A Delsarte–Yudin test of the axes through the tensor product of simplices with 4 and 6 vertices as a ground state of exp(−2r²) on ℝP¹⁴

N = 24 undirected axes in ℝ¹⁵ act as classical particles. Two at an angle θ have the distance r = sin θ. The energy E sums exp(−2r²) over all 276 pairs, and E₀ is its minimum. The candidate is the axes through the tensor products of unit vectors to the vertices of regular simplices of 4 and 6 points.

Bounds are rounded outwards (lower ones down, upper ones up). Unlike other decimals, differences from a bound (also as percentages) use its printed value.

Inner products multiply. Changing a factor contributes −1/3 and −1/5 respectively, in 3 and 5 ways. For axes these inner products are squared.

With t = cos²θ, a pair has f(t) = exp(2t − 2). The zonal polynomials of ℝP¹⁴ are P₁ = (15t − 1)/14, P₂ = (323t² − 102t + 3)/224, P₃ = (3059t³ − 1995t² + 285t − 5)/1344, P₄ = (3105t⁴ − 3220t³ + 966t² − 84t + 1)/768, P₅ = (310155t⁵ − 450225t⁴ + 217350t³ − 40250t² + 2415t − 21)/39424, … Decimals are calculated from unrounded values, and then rounded.
t | partners n | f | P₁ | P₂ | P₃ | P₄ | P₅
1/225 | 15 | 0.13654363 | −1/15 | 577/50625 | −0.0028069 | 0.00084045 | −0.00028010
1/25 | 5 | 0.14660696 | −1/35 | −11/4375 | 277/109375 | −103/78125 | 0.00060850
1/9 | 3 | 0.16901332 | 1/21 | −11/567 | 71/15309 | −1/2187 | −569/1515591
So E/N = ½ Σ n f = 1.6441146. The candidate's structure factors S_k = 1 + Σ n P_k are S₁ = 0, S₂ = 2888/2625, S₃ = 747584/759375, S₄ = 1.0046, S₅ = 0.99771, so it's a 1-design. Any configuration's S_k are sums of squares, and for h = Σ c_k P_k,
2E/N = 24c₀ − h(1) + Σ n (f − h) + Σ_(k≥1) c_k S_k.
A bound needs h ≤ f and c₁, c₂, … ≥ 0.

Interpolating f at its own 1/225, 1/225, 1/25, 1/25, 1/9, 1/9 gives Newton coefficients 0.13654363, 0.27308725, 0.27967717, 0.18867165, 0.097787747, 0.040055523, and h = 0.15723189 + 0.3560038 P₁ + 0.29770648 P₂ + 0.13435548 P₃ + 0.03658741 P₄ + 0.0050914831 P₅. It proves E₀/N ≥ 1.3932, and misses the candidate by (c₂S₂ + c₃S₃ + c₄S₄ + c₅S₅)/2 ≈ 0.251.

With S₁ = 0 the 23 partners have the mean t = 3/115, so Jensen's inequality suggests a tangent nearby. At t = 1/30, f = 0.14466518 and f′ = 0.28933035, so the tangent is h = 0.15430952 + 0.27004166 P₁. The slack f − h = (t − 1/30)² f⁽²⁾(ξ)/2 is nonnegative, like every derivative of f. Hence E₀/N ≥ (24c₀ − h(1))/2 ≈ (24 × 0.15430952 − 0.42435118)/2, and
1.63953 ≤ E₀/N ≤ 1.64412.

These bounds differ by 0.00459, which is 2.8% of the 0.164 saved over random positions. Of the slack, 38.8% comes from t = 1/225, 0.7% from t = 1/25 and 60.5% from t = 1/9. The candidate is not a ground state: numerical descent reaches a verified E/N ≤ 1.63983, which is below the candidate's E/N by 0.00428, or 93% of the gap. So 1.63953 ≤ E₀/N ≤ 1.63983.